¹³⁹Sn in the f7/2–p3/2–p1/2–h9/2–f5/2 shell model with a quadrupole force

¹³⁹Sn is modelled as seven neutrons outside an inert ¹³²Sn core, in the finite basis of the orbits 1f7/2, 2p3/2, 2p1/2, 0h9/2 and 1f5/2 at ε = 0, 0.9, 1.4, 1.6 and 2 MeV. They interact only through the force −0.02 MeV·(r₁r₂/b²)² P₂(cos θ₁₂) between distinct nucleons, for oscillator orbitals of length b. Bound the ground-state energy E, the lowest of 151,055 levels.

Bounds are rounded outwards (lower ones down, upper ones up). Gaps come from the printed numbers, and each set of other percentages is rounded to sum to 100%, counting any unlisted rest.

Some diagonal elements of the interaction V, in MeV:
f7/2–f7/2, J = 0, 2, 4, 6: −0.201, −0.094, 0.067, 0.067
f7/2–p3/2, J = 2…5: −0.126, 0.067, 0.025, 0.129
f7/2–p1/2, J = 3, 4: 0, 0
p3/2–p3/2, J = 0, 2: −0.169, 0.101
p3/2–p1/2, J = 1, 2: 0.169, 0.034
p1/2–p1/2, J = 0: 0
Between J = 0 pairs in f7/2, p3/2, p1/2, h9/2, f5/2, V ≈ [−0.201, −0.262, 0, −0.009, −0.028; −0.262, −0.169, −0.239, 0, −0.050; 0, −0.239, 0, 0, −0.249; −0.009, 0, 0, −0.205, −0.162; −0.028, −0.050, −0.249, −0.162, −0.193].

Average over all determinants of (f7/2)⁷. Pair counts times means of the unrounded V are 21·0.029 for f7/2–f7/2. With Σε = 0, this centroid gives E ≤ 0.61.

H is the sum over 21 pairs of V + (ε₁ + ε₂)/6, whose lowest eigenvalues are at least −0.374 (J = 0), −0.275 (J = 2), −0.158 (J = 4) and −0.084 (J = 2). So E ≥ 21·(−0.374) ≥ −7.86. By Sasaki's bound one pair state holds at most (7 − 1)/2 = 3 pairs, so filling the multiplets gives E ≥ 3·(−0.374) + 15·(−0.275) + 3·(−0.158) ≥ −5.73.

Minimizing ⟨H⟩ over two-body density matrices that obey necessary conditions gives a lower bound. Coupled to good angular momentum, the matrix has 241 entries. D, Q and G require ⟨O†O⟩ ≥ 0 for O = aa, a†a† and a†a, and T1 and T2 require ⟨O†O + OO†⟩ ≥ 0 for a†a†a† and a†a†a, in blocks labelled by the rank of O. Where a row's optimum clearly violates a block not yet imposed, one is named.
conditions | blocks, largest size | E ≥ | gap | violated eigenvalue | time
D | 9, 11 | −7.85 | 4130% | G(1): −2.9 | 60 ms
DQ | 18, 11 | −7.55 | 3980% | G(1): −2.5 | 0.1 s
DG | 19, 20 | 0.03 | 190% | Q(4): −0.023 | 0.4 s
DQG | 28, 20 | 0.04 | 185% | T2(5/2): −0.056 | 0.4 s
+T1 | 40, 65 | 0.15 | 130% | T2(9/2): −0.028 | 3 s
+T2 | 53, 204 | 0.23 | 90% | – | 58 s
From above, Hartree–Fock (0.3 s) gives 0.57 and diagonalization (151,055 states, 15 s) gives 0.41. So 0.23 ≤ E ≤ 0.41 MeV, with the lower bound from the +T2 row, whose own certificate isn't printed. Gaps to that upper bound are shares of 0.20 MeV, the trial state's gain below the centroid.

In the trial state, the DQG certificate's squares make up its gap of 0.37 MeV (G 90%, D 8%, Q 2%). Of its 10 G blocks, these matter most. Listed, from unrounded values, are the lowest eigenvalue at the DQ optimum, the MeV lost if the block is dropped, its squares' value in the trial state, and the main transitions in its leading square.
block | eigenvalue | loss | value | transitions
(1) | −2.50 | 0.27 | 0.14 | 38% h9/2→h9/2, 37% f7/2→f7/2, 13% f5/2→f5/2
(2) | −2.50 | 0.25 | 0.06 | 25% f5/2→f7/2, 21% p3/2→f7/2, 20% h9/2→f7/2
(3) | −2.50 | 0.21 | 0.07 | 32% h9/2→p3/2, 19% p3/2→f7/2, 16% f5/2→p3/2
(4) | −2.50 | 0.13 | 0.03 | 24% p3/2→f7/2, 24% f5/2→p3/2, 16% h9/2→p3/2
(5) | −2.50 | 0.037 | 0.03 | 41% p3/2→f7/2, 16% h9/2→p3/2, 10% h9/2→f7/2
(6) | −0.75 | 0.015 | 0.002 | 48% h9/2→p3/2, 34% f5/2→f7/2, 14% h9/2→f7/2

The orbits' occupations (uncertified), and the number of pairs in the fullest J = 0 state, with I the total spin:
optimum | f7/2 | p3/2 | p1/2 | h9/2 | f5/2 | pairs | ⟨I²⟩
DQ | 4.00 | 2.00 | 0.61 | 0.05 | 0.33 | 21.00 | −376.1
DQG | 6.32 | 0.38 | 0.06 | 0.12 | 0.11 | 1.05 | 0.1
+T1 | 6.23 | 0.33 | 0.08 | 0.21 | 0.16 | 1.10 | 0.3
+T2 | 6.40 | 0.37 | 0.05 | 0.10 | 0.09 | 1.12 | 1.3
Hartree–Fock | 6.94 | 0.05 | <0.001 | 0.002 | 0.005 | 0.73 | 16.1
diagonalization | 6.79 | 0.18 | 0.003 | 0.01 | 0.02 | 0.74 | 15.8

With ⟨H⟩ ≤ 0.41 added, the last rung proves that the lowest state has, on average, 5.49 to 6.94 nucleons in f7/2, 0.03 to 0.92 in p3/2, 0.00 to 0.45 in p1/2, 0.00 to 0.56 in h9/2 and 0.00 to 0.49 in f5/2. So f7/2 holds at least 0.06 fewer than the 7 of simple filling.